Sharing out the kinetic energy in He₅H¹⁰⁺ as a piece of the face-centred cubic lattice

Nuclei 1–6, of charges 2, 1, 2, 2, 2, 2, are fixed at (0,1,1), (1,0,1), (2,1,1), (2,2,0), (2,2,2) and (3,0,1), in units of 1/√2. An electron in ℝ³, at distances r₁, …, r₆ from them, has H = −½Δ − 2/r₁ − 1/r₂ − 2/r₃ − 2/r₄ − 2/r₅ − 2/r₆ in atomic units. How well do fragments of fewer than 6 nuclei bound its ground energy E from below?

Bounds are rounded outwards (lower ones down, upper ones up). Gaps, and the percentages of them closed, come from the printed bounds.

The point group Cs makes the sites within {4,5} equivalent. The distances are
site | to 1 | to 2 | to 3 | to 4 | to 5 | to 6
1 | 0 | 1 | 1.41 | 1.73 | 1.73 | 2.24
2 | 1 | 0 | 1 | 1.73 | 1.73 | 1.41
3 | 1.41 | 1 | 0 | 1 | 1 | 1
4 | 1.73 | 1.73 | 1 | 0 | 1.41 | 1.73
6 | 2.24 | 1.41 | 1 | 1.73 | 1.73 | 0

If H is an average of Hamiltonians with charges on fewer sites, E is at least the average of their ground energies, since H's ground state is a trial state for each of these fragments. If each fragment's weight is shared among its images under Cs, it's enough to match the total charges 2 on {1}, 1 on {2}, 2 on {3}, 4 on {4,5} and 2 on {6}. Single atoms do best with charge 11 each and the weights 2/11, 1/11, 2/11, 4/11 and 2/11, which gives E ≥ −60.5. For more sites, a search with linear programs picks weights, and charges in steps of 0.5. Beyond pairs it skips some sets of sites, favouring the most spread out. Pairs are certified in spheroidal coordinates, larger fragments by Birman–Schwinger.

With nearest-neighbour pairs:
−½Δ − 8/r₁ − 4/r₂ (sites 1 apart) ≥ −36.01, weight 1/4
−½Δ − 2.5/r₃ − 8/r₄ (sites 1 apart) ≥ −34.51, weight 1/2
−½Δ − 3/r₃ − 8/r₆ (sites 1 apart) ≥ −35.01, weight 1/4
The charges add up: (1/4)(8) = 2 on {1}; (1/4)(4) = 1 on {2}; (1/2)(2.5) + (1/4)(3) = 2 on {3}; (1/2)(8) = 4 on {4,5}; (1/4)(8) = 2 on {6}. So E ≥ −(1/4)(36.01) − (1/2)(34.51) − (1/4)(35.01) ≥ −35.01.

With all pairs:
−½Δ − 5.5/r₁ − 5.5/r₃ (sites 1.41 apart) ≥ −19.11, weight 4/11
−½Δ − 5.5/r₂ − 5.5/r₄ (sites 1.73 apart) ≥ −18.33, weight 2/11
−½Δ − 5.5/r₄ − 5.5/r₅ (sites 1.41 apart) ≥ −19.11, weight 1/11
−½Δ − 5.5/r₄ − 5.5/r₆ (sites 1.73 apart) ≥ −18.33, weight 4/11
The charges add up: (4/11)(5.5) = 2 on {1}; (2/11)(5.5) = 1 on {2}; (4/11)(5.5) = 2 on {3}; (2/11)(5.5) + (1/11)(11) + (4/11)(5.5) = 4 on {4,5}; (4/11)(5.5) = 2 on {6}. So E ≥ −(4/11)(19.11) − (2/11)(18.33) − (1/11)(19.11) − (4/11)(18.33) ≥ −18.69.

With triples:
−½Δ − 4/r₁ − 3.5/r₃ − 3.5/r₄ (sites 1.41, 1.73, 1 apart) ≥ −13.18, weight 25/147
−½Δ − 4/r₁ − 3.5/r₃ − 3.5/r₆ (sites 1.41, 2.24, 1 apart) ≥ −12.88, weight 97/294
−½Δ − 4/r₂ − 3.5/r₃ − 4/r₄ (sites 1, 1.73, 1 apart) ≥ −14.98, weight 1/14
−½Δ − 3.5/r₂ − 3.5/r₄ − 3.5/r₅ (sites 1.73, 1.73, 1.41 apart) ≥ −11.06, weight 10/147
−½Δ − 4/r₂ − 4/r₄ − 4/r₅ ≥ −13.51, weight 5/42
−½Δ − 3.5/r₄ − 3.5/r₅ − 3.5/r₆ (sites 1.41, 1.73, 1.73 apart) ≥ −11.06, weight 71/294
The charges add up: (25/147)(4) + (97/294)(4) = 2 on {1}; (1/14)(4) + (10/147)(3.5) + (5/42)(4) = 1 on {2}; (25/147)(3.5) + (97/294)(3.5) + (1/14)(3.5) = 2 on {3}; (25/147)(3.5) + (1/14)(4) + (10/147)(7) + (5/42)(8) + (71/294)(7) = 4 on {4,5}; (97/294)(3.5) + (71/294)(3.5) = 2 on {6}. So E ≥ −(25/147)(13.18) − (97/294)(12.88) − (1/14)(14.98) − (10/147)(11.06) − (5/42)(13.51) − (71/294)(11.06) ≥ −12.60.

With quadruples:
−½Δ − 2.5/r₁ − 2.5/r₃ − 2.5/r₄ − 2.5/r₅ (sites 1.41, 1.73, 1.73, 1, 1, 1.41 apart) ≥ −10.47, weight 1/16
−½Δ − 2.5/r₁ − 3/r₃ − 2.5/r₄ − 2.5/r₅ ≥ −11.67, weight 1/16
−½Δ − 3/r₁ − 3/r₃ − 3/r₄ − 3/r₅ ≥ −13.29, weight 1/16
−½Δ − 3/r₁ − 2.5/r₃ − 2.5/r₄ − 2.5/r₆ (sites 1.41, 1.73, 2.24, 1, 1, 1.73 apart) ≥ −10.51, weight 1/2
−½Δ − 4/r₂ − 3.5/r₃ − 4/r₄ (sites 1, 1.73, 1 apart) ≥ −14.98, weight 1/16
−½Δ − 3/r₂ − 3/r₄ − 3/r₅ − 3/r₆ (sites 1.73, 1.73, 1.41, 1.41, 1.73, 1.73 apart) ≥ −10.97, weight 1/4
The charges add up: (1/16)(2.5) + (1/16)(2.5) + (1/16)(3) + (1/2)(3) = 2 on {1}; (1/16)(4) + (1/4)(3) = 1 on {2}; (1/16)(2.5) + (1/16)(3) + (1/16)(3) + (1/2)(2.5) + (1/16)(3.5) = 2 on {3}; (1/16)(5) + (1/16)(5) + (1/16)(6) + (1/2)(2.5) + (1/16)(4) + (1/4)(6) = 4 on {4,5}; (1/2)(2.5) + (1/4)(3) = 2 on {6}. So E ≥ −(1/16)(10.47) − (1/16)(11.67) − (1/16)(13.29) − (1/2)(10.51) − (1/16)(14.98) − (1/4)(10.97) ≥ −11.15.

All 6 nuclei together, with 10 Sturmian shells each, give −10.372 ≤ E ≤ −10.337 in 1.6 s. Gaps are measured from −10.337.
fragments | site sets tried | lower | gap/(−E) | previous gap closed | added time
atoms | 5 | −60.5 | 485% | – | –
nearest-neighbour pairs | 4 | −35.01 | 239% | 51% | 0.4 s
all pairs | 11 | −18.69 | 81% | 66% | 0.3 s
triples | 9 | −12.60 | 22% | 73% | 20 s
quadruples | 7 | −11.15 | 7.9% | 64% | 23 s

By weight, the chosen pairs are 1.58 apart, against 1.46 over all 15 pairs. Searching again without one pair and its equivalents takes −18.69 to −19.16 for {1,3}, −19.07 for {4,6}, −18.97 for {2,4} and −18.80 for {4,5}. The pair bound lets each fragment choose its own state, with these uncertified moments:
state | ⟨−½Δ⟩ | ⟨1/r⟩ at 1 | ⟨1/r⟩ at 2 | ⟨1/r⟩ at 3 | ⟨1/r⟩ at 4,5 | ⟨1/r⟩ at 6
{1,3}, charges 5.5, 5.5 | 14.7 | 3.07 | – | 3.07 | – | –
{2,4}, charges 5.5, 5.5 | 15.0 | – | 3.03 | – | 3.03 | –
{4,5}, charges 5.5, 5.5 | 14.7 | – | – | – | 3.07 | –
{4,6}, charges 5.5, 5.5 | 15.0 | – | – | – | 3.03 | 3.03
all 6 | 2.6 | 0.732 | 0.950 | 2.16 | 1.08 | 0.950
On average they pay 14.9 of kinetic energy for 33.6 of attraction, where the real state pays 2.6 for 12.9.

The nuclei repel by at least 36.40, so the −35.01 from nearest-neighbour pairs, unlike the atoms' bound, puts this geometry above −2, the energy of He⁺ and 5 distant bare nuclei.